Two unequal rooms joined by two doors

The hard box 0 < x < 11, 0 < y < 9 has a thin hard wall at x = 7, open for 0 < y < 1 and 3 < y < 9. Bound the lowest levels of the continuum −∇².

Bounds, including those on the lowest level's shift, are rounded outwards (lower ones down, upper ones up). Gaps, percentages and the shift come from the printed numbers.

Without the wall, the first levels are 202π²/9801 = 0.2034 and 445π²/9801 = 0.4481. With the doors shut, the first is 130π²/3969 = 0.32327. At energy E, the mode sin qy with q = mπ/9 has κ = √(q² − E), and with unit value at the wall and zero at both ends, its slope drops there by D = κ(coth 7κ + coth 4κ).

Weinstein's method lowers the levels by relaxing ψ = 0 on the wall to the single condition ∫gψ dy = 0. Take g = 1 on (1, 1.25), 2 on (1.25, 2.75) and 12 on (2.75, 3), so that G = ∫g sin qy dy = [cos(q) + cos(5q/4) + 10 cos(11q/4) − 12 cos(3q)]/q. At E = 0.248:

m | κ | D | G | G²/D ≤
1 | 0.3551803i | −0.40838 | 4.5314 | −50.28
2 | 0.48927 | 0.9995 | 5.713 | 32.66
3 | 0.9212 | 1.844 | 2.960 | 4.76
4 | 1.3044 | 2.609 | −1.189 | 0.55
5 | 1.673 | 3.346 | −3.367 | 3.39
6 | 2.0343 | 4.069 | −2.247 | 1.25
7 | 2.392 | 4.784 | 0.532 | 0.06
8 | 2.748 | 5.496 | 2.097 | 0.81
9 | 3.102 | 6.204 | 1.026 | 0.17
10 | 3.455 | 6.910 | −1.470 | 0.32

The later terms add at most 6.29, for a total of at most −0.02. A negative total means that the constraint removes the one level below E, so λ₁ ≥ 0.248. From above, let ψ solve −∇²ψ = Eψ in each room. Across the doors it is piecewise linear, with 0 at the ends and 0 at 0.5, 2 at 3.5 and 3 at 6. Its transform is F = [−4 sin(3q) + 18/5 sin(7q/2) + 7/5 sin(6q)]/q². At E = 0.254:

m | κ | D | F | F²D ≤
1 | 0.36353i | −0.4923 | 9.284 | −42.43
2 | 0.4831 | 0.9880 | −4.847 | 23.22
3 | 0.9179 | 1.837 | −1.641 | 4.95
4 | 1.302 | 2.604 | 0.580 | 0.88
5 | 1.671 | 3.342 | 0.534 | 0.96
6 | 2.033 | 4.066 | 0.711 | 2.06
7 | 2.391 | 4.782 | 0.085 | 0.04
8 | 2.7467 | 5.493 | −0.758 | 3.16
9 | 3.101 | 6.202 | −0.365 | 0.83
10 | 3.454 | 6.908 | 0.283 | 0.56

The later terms add at most 4.76, for a total of at most −1.01. This has the sign of ∫|∇ψ|² − Eψ², so λ₁ ≤ 0.254. With several functions of each kind the sums become matrices, whose negative eigenvalues count the levels. The first row below starts afresh, with a constant g on each piece of wall and a single hat function in each door, and later rows subdivide these, most finely near the wall's tips.

functions g, ψ | λ₁ | λ₂ | λ₃ | λ₄ | λ₁'s gap/shift | time
1, 2 | 0.241 to 0.265 | 0.467 to 0.485 | 0.663 to 0.694 | 0.8523 to 0.8544 | 32% | 0.1 s
6, 5 | 0.2484 to 0.2524 | 0.4724 to 0.4775 | 0.6688 to 0.6777 | 0.8523 to 0.8544 | 5.4% | 0.2 s
10, 12 | 0.24901 to 0.24971 | 0.4728 to 0.4737 | 0.6694 to 0.6706 | 0.8523 to 0.8527 | 0.95% | 0.2 s
20, 27 | 0.249202 to 0.249282 | 0.4730 to 0.4732 | 0.6696 to 0.6698 | 0.8523 to 0.8525 | 0.11% | 0.4 s

The shift of λ₁ from the shut room is 0.07398 to 0.07407, and the table divides by the first. That is 62% of what removing the wall would give, with 78% of it open.